Three-index conditions on a few orbitals: SiCl at 2.5 Å, (9e, 7o)

The bond is stretched from 2.09 to 2.5 Å. H is the Coulomb Hamiltonian of 9 electrons in the 7 natural orbitals of a ²B₂ CASSCF/def2-SVP solution, with 11 inner orbitals (7 a₁, 2 b₁, 2 b₂) kept full. This finite model is defined by its integrals in double precision, and its lower bounds say nothing about the continuum.

Orbitals (C2v labels; main atomic weights):
1 (b₂), 2 (b₁): Cl 3pπ
3 (a₁): σ; Cl 3p 50%, Si 3s 44%
4 (a₁): σ*; Si 3s 52%, Cl 3p 27%
5 (b₂), 6 (b₁): Si 3pπ
7 (a₁): σ*; Si 3p 68%, Cl 3p 22%

The determinant Φ with occupations |2222100⟩ and unpaired spins up lies at −748.1440 hartree. E is H's lowest doublet eigenvalue, in millihartree (mEh) from there, and −E will be called the correlation energy. On which orbitals must T1 and T2′ be imposed to mend the DQG lower bound?

Energy bounds are rounded outwards (lower ones down, upper ones up). The gaps and percentages that follow come from the printed numbers.

⟨H⟩ is linear in the one- and two-electron density matrices (the moments), so its minimum under conditions that every state obeys is a lower bound, here certified in interval arithmetic. The minimizing moments are called the optimum. With annihilators a, occupations n = a†a and their total N, ⟨B†B⟩ ≥ 0 for any linear combination B of monomials aa (D), a†a† (Q) or a†a (G). For aaa (T1) or a†aa (T2), the three-electron terms cancel in ⟨B†B + BB†⟩ ≥ 0. T2′ is ⟨B†B + CC†⟩ ≥ 0, where C is of type a†aa and B adds single annihilators to it. With S_z = S = 1/2, the sum rules are ⟨X(N↑ − 5)⟩ = ⟨X(N↓ − 4)⟩ = ⟨XS₊⟩ = 0 for X = 1 or a†a.

Full CI (124 ²B₂ functions) gives a state Ψ with the leading weights |2222100⟩ 0.946, |2220120⟩ 0.013, |2211120⟩ 0.0072, |2220102⟩ 0.0068, |2202102⟩ 0.0063, |2121111⟩ 0.0053 and occupations 1.996, 1.988, 1.968, 1.940, 1.004, 0.056, 0.048. Ψ proves E ≤ −38.4168 and is numerically exact, so a lower bound's gap to that is its own slack. DQG gives E ≥ −41.58 in 0.4 s, a gap of 3.1632 mEh, or 8.2% of the correlation energy.

Restricted to k orbitals, T1 and T2′ are matrices with one row for each operator, or C(2k,3) + 2k C(2k,2) + 2k rows. The DQG optimum, with (uncertified) occupations 1.994, 1.983, 1.963, 1.934, 1.006, 0.067, 0.053, violates them by over 10⁻⁵ on 3 of the 21 pairs, 18 of the 35 triples and 33 of the 35 quadruples of orbitals. An eigenvalue is the least value of a condition's mean square over B with coefficients of norm 1. Each line below adds the conditions on one of the most violated sets to DQG, or on all sets of a size at once, as separate matrices.
orbitals | rows | lowest eigenvalue | E ≥ | DQG gap closed
{3,4} | 32 | −0.0013 | −41.53 | 1.6%
{4,7} | 32 | −0.00037 | −41.58 | 0%
{3,4,7} | 116 | −0.0053 | −40.57 | 32%
{3,4,6} | 116 | −0.0042 | −41.16 | 13%
{4,6,7} | 116 | −0.0030 | −41.53 | 1.6%
{3,4,6,7} | 288 | −0.0085 | −39.904 | 53%
{2,3,4,7} | 288 | −0.0056 | −40.378 | 38%
{3,4,5,7} | 288 | −0.0054 | −40.350 | 39%
{1,3,4,7} | 288 | −0.0054 | −40.49 | 34%
all pairs | 672 | – | −41.53 | 1.6%
all triples | 4060 | – | −40.371 | 38%

Now grow the best of those quadruples, 3 [σ], 4 [σ*], 6 [Si 3pπ] and 7 [σ*], by adding each time the orbital that exposes the lowest eigenvalue. The DQG optimum violates T1 on the set. For B = a₇↓a₄↓a₃↓ (braces are anticommutators), {B†, B} = n₃↓n₄↓n₇↓ + (1−n₃↓)(1−n₄↓)(1−n₇↓) = 1 − n₃↓ − n₄↓ − n₇↓ + n₃↓n₄↓ + n₃↓n₇↓ + n₄↓n₇↓ has the rounded mean 0.000 in Ψ, but −0.002 in that optimum.
The DQG optimum violates T2′ on the set. Take B₁ = a†₆↑a₇↓a₄↓, B₂ = a†₇↑a₆↓a₄↓ and B₃ = a†₆↑a₇↓a₃↓, with {B₂†, B₃} = 0.
rounded mean of | Ψ | DQG
{B₁†, B₁} = n₄↓(1−n₆↑)n₇↓ + (1−n₄↓)n₆↑(1−n₇↓) = n₆↑ − n₄↓n₆↑ + n₄↓n₇↓ − n₆↑n₇↓ | 0.0259 | 0.0203
{B₂†, B₂} = n₄↓n₆↓(1−n₇↑) + (1−n₄↓)(1−n₆↓)n₇↑ | 0.0148 | 0.0119
{B₃†, B₃} = n₃↓(1−n₆↑)n₇↓ + (1−n₃↓)n₆↑(1−n₇↓) | 0.0157 | 0.0096
{B₁†, B₂} = −[n₄↓ + (1−n₄↓)]a†₇↑a†₇↓a₆↓a₆↑ = −a†₇↑a†₇↓a₆↓a₆↑ | −0.0083 | −0.0108
{B₁†, B₃} = [(1−n₆↑)n₇↓ − n₆↑(1−n₇↓)]a†₄↓a₃↓ = −(n₆↑ − n₇↓)a†₄↓a₃↓ | 0.0165 | 0.0136
For B = B₁ + B₂ − B₃, the last column gives ⟨B†B + BB†⟩ = 0.0203 + 0.0119 + 0.0096 − 2×0.0108 − 2×0.0136 = −0.0070, against 0.0068 in Ψ. With 288 rows on {3,4,6,7} (0.6 s), E ≥ −39.904: 53% of the DQG gap is closed.

Adding orbital 1, 2 or 5 would expose an eigenvalue of −0.0020, −0.0046 or −0.0036, so 2 [Cl 3pπ] is next. The previous optimum violates T1 on the enlarged set. Take B₁ = a₇↓a₃↓a₂↓ and B₂ = a₆↓a₄↓a₃↓.
rounded mean of | Ψ | optimum
{B₁†, B₁} = n₂↓n₃↓n₇↓ + (1−n₂↓)(1−n₃↓)(1−n₇↓) = 1 − n₂↓ − n₃↓ − n₇↓ + n₂↓n₃↓ + n₂↓n₇↓ + n₃↓n₇↓ | 0.0110 | 0.0115
{B₂†, B₂} = n₃↓n₄↓n₆↓ + (1−n₃↓)(1−n₄↓)(1−n₆↓) | 0.0029 | 0.0031
{B₁†, B₂} = −[n₃↓ + (1−n₃↓)]a†₂↓a†₇↓a₆↓a₄↓ = −a†₂↓a†₇↓a₆↓a₄↓ | 0.0055 | 0.0066
In the last column the cross term's size exceeds the Cauchy–Schwarz limit √(0.0115×0.0031) = 0.0060. For B = B₁ − 2B₂, ⟨B†B + BB†⟩ = 0.0115 + 4×0.0031 − 4×0.0066 = −0.0025, against 0.0006 in Ψ.
The previous optimum violates T2′ on the enlarged set. Take B₁ = a†₆↑a₃↓a₂↓, B₂ = a†₆↑a₄↓a₂↓ and B₃ = a†₄↑a₆↓a₂↓.
rounded mean of | Ψ | optimum
{B₁†, B₁} = n₂↓n₃↓(1−n₆↑) + (1−n₂↓)(1−n₃↓)n₆↑ = n₆↑ + n₂↓n₃↓ − n₂↓n₆↑ − n₃↓n₆↑ | 0.9577 | 0.9557
{B₂†, B₂} = n₂↓n₄↓(1−n₆↑) + (1−n₂↓)(1−n₄↓)n₆↑ | 0.9578 | 0.9556
{B₃†, B₃} = n₂↓(1−n₄↑)n₆↓ + (1−n₂↓)n₄↑(1−n₆↓) | 0.0183 | 0.0163
{B₁†, B₂} = [n₂↓(1−n₆↑) − (1−n₂↓)n₆↑]a†₃↓a₄↓ = (n₂↓ − n₆↑)a†₃↓a₄↓ | 0.0067 | 0.0079
{B₁†, B₃} = [n₂↓ + (1−n₂↓)]a†₃↓a†₄↑a₆↓a₆↑ = a†₃↓a†₄↑a₆↓a₆↑ | 0.0615 | 0.0618
{B₂†, B₃} = −[n₂↓ + (1−n₂↓)]a†₄↑a†₄↓a₆↓a₆↑ = −a†₄↑a†₄↓a₆↓a₆↑ | 0.1146 | 0.1162
For B = B₁ + 2B₂ − 14B₃, the last column gives ⟨B†B + BB†⟩ = 0.9557 + 4×0.9556 + 196×0.0163 + 4×0.0079 − 28×0.0618 − 56×0.1162 = −0.2331, against 0.2629 in Ψ. With 580 rows on {2,3,4,6,7} (1.2 s), E ≥ −39.347: 71% of the DQG gap is closed.

Adding orbital 1 or 5 would expose an eigenvalue of −0.0033 or −0.0027, so 1 [Cl 3pπ] is next. The previous optimum violates T2′ on the enlarged set. Take B₁ = a†₇↑a₄↓a₁↓, B₂ = a†₃↑a₇↓a₁↓ and B₃ = a†₄↑a₇↓a₁↓.
rounded mean of | Ψ | optimum
{B₁†, B₁} = n₁↓n₄↓(1−n₇↑) + (1−n₁↓)(1−n₄↓)n₇↑ = n₇↑ + n₁↓n₄↓ − n₁↓n₇↑ − n₄↓n₇↑ | 0.9541 | 0.9543
{B₂†, B₂} = n₁↓(1−n₃↑)n₇↓ + (1−n₁↓)n₃↑(1−n₇↓) | 0.0099 | 0.0098
{B₃†, B₃} = n₁↓(1−n₄↑)n₇↓ + (1−n₁↓)n₄↑(1−n₇↓) | 0.0102 | 0.0082
{B₁†, B₂} = −[n₁↓ + (1−n₁↓)]a†₃↑a†₄↓a₇↓a₇↑ = −a†₃↑a†₄↓a₇↓a₇↑ | −0.0356 | −0.0329
{B₁†, B₃} = −[n₁↓ + (1−n₁↓)]a†₄↑a†₄↓a₇↓a₇↑ = −a†₄↑a†₄↓a₇↓a₇↑ | 0.0810 | 0.0837
{B₂†, B₃} = −[n₁↓n₇↓ − (1−n₁↓)(1−n₇↓)]a†₄↑a₃↑ = (1 − n₁↓ − n₇↓)a†₄↑a₃↑ | −0.0053 | −0.0067
For B = B₁ − 4B₂ − 11B₃, the last column gives ⟨B†B + BB†⟩ = 0.9543 + 16×0.0098 + 121×0.0082 + 8×0.0329 − 22×0.0837 − 88×0.0067 = −0.0645, against 0.3831 in Ψ. With 1,024 rows on {1,2,3,4,6,7} (1.8 s), E ≥ −39.059: 80% of the DQG gap is closed.

Orbital 5 [Si 3pπ] comes last. The previous optimum violates T1 on the enlarged set. For B = a₆↑a₅↓a₅↑, {B†, B} = n₅↑n₅↓n₆↑ + (1−n₅↑)(1−n₅↓)(1−n₆↑) = 1 − n₅↑ − n₅↓ − n₆↑ + n₅↑n₅↓ + n₅↑n₆↑ + n₅↓n₆↑ has the mean 0.0006 in Ψ, but −0.0004 in that optimum.
The previous optimum violates T2′ on the enlarged set. Take B₁ = a†₅↑a₇↓a₄↓ and B₂ = a†₅↑a₇↓a₃↓.
rounded mean of | Ψ | optimum
{B₁†, B₁} = n₄↓(1−n₅↑)n₇↓ + (1−n₄↓)n₅↑(1−n₇↓) = n₅↑ − n₄↓n₅↑ + n₄↓n₇↓ − n₅↑n₇↓ | 0.0168 | 0.0169
{B₂†, B₂} = n₃↓(1−n₅↑)n₇↓ + (1−n₃↓)n₅↑(1−n₇↓) | 0.0052 | 0.0046
{B₁†, B₂} = [(1−n₅↑)n₇↓ − n₅↑(1−n₇↓)]a†₄↓a₃↓ = −(n₅↑ − n₇↓)a†₄↓a₃↓ | 0.0092 | 0.0095
In the last column the cross term's size exceeds the Cauchy–Schwarz limit √(0.0169×0.0046) = 0.0088. For B = B₁ − 2B₂, ⟨B†B + BB†⟩ = 0.0169 + 4×0.0046 − 4×0.0095 = −0.0027, against 0.0008 in Ψ. With 1,652 rows on {1,2,3,4,5,6,7} (4.2 s), E ≥ −38.4578: 99% of the DQG gap is closed, and 0.0410 mEh (0.11% of the correlation energy) is left.

Leaving one orbital out loses part of the full gain, from DQG to T1 and T2′ on all orbitals:
orbital | occupation in Ψ | E ≥ | share of the full gain lost
1 [Cl 3pπ] | 1.996 | −38.968 | 16%
2 [Cl 3pπ] | 1.988 | −39.256 | 26%
3 [σ] | 1.968 | −41.20 | 88%
4 [σ*] | 1.940 | −40.90 | 78%
5 [Si 3pπ] | 1.004 | −39.059 | 19%
6 [Si 3pπ] | 0.056 | −39.835 | 44%
7 [σ*] | 0.048 | −40.51 | 66%

So 4 of the 7 orbitals, with 17% of the rows, bring 54% of what all 7 gain.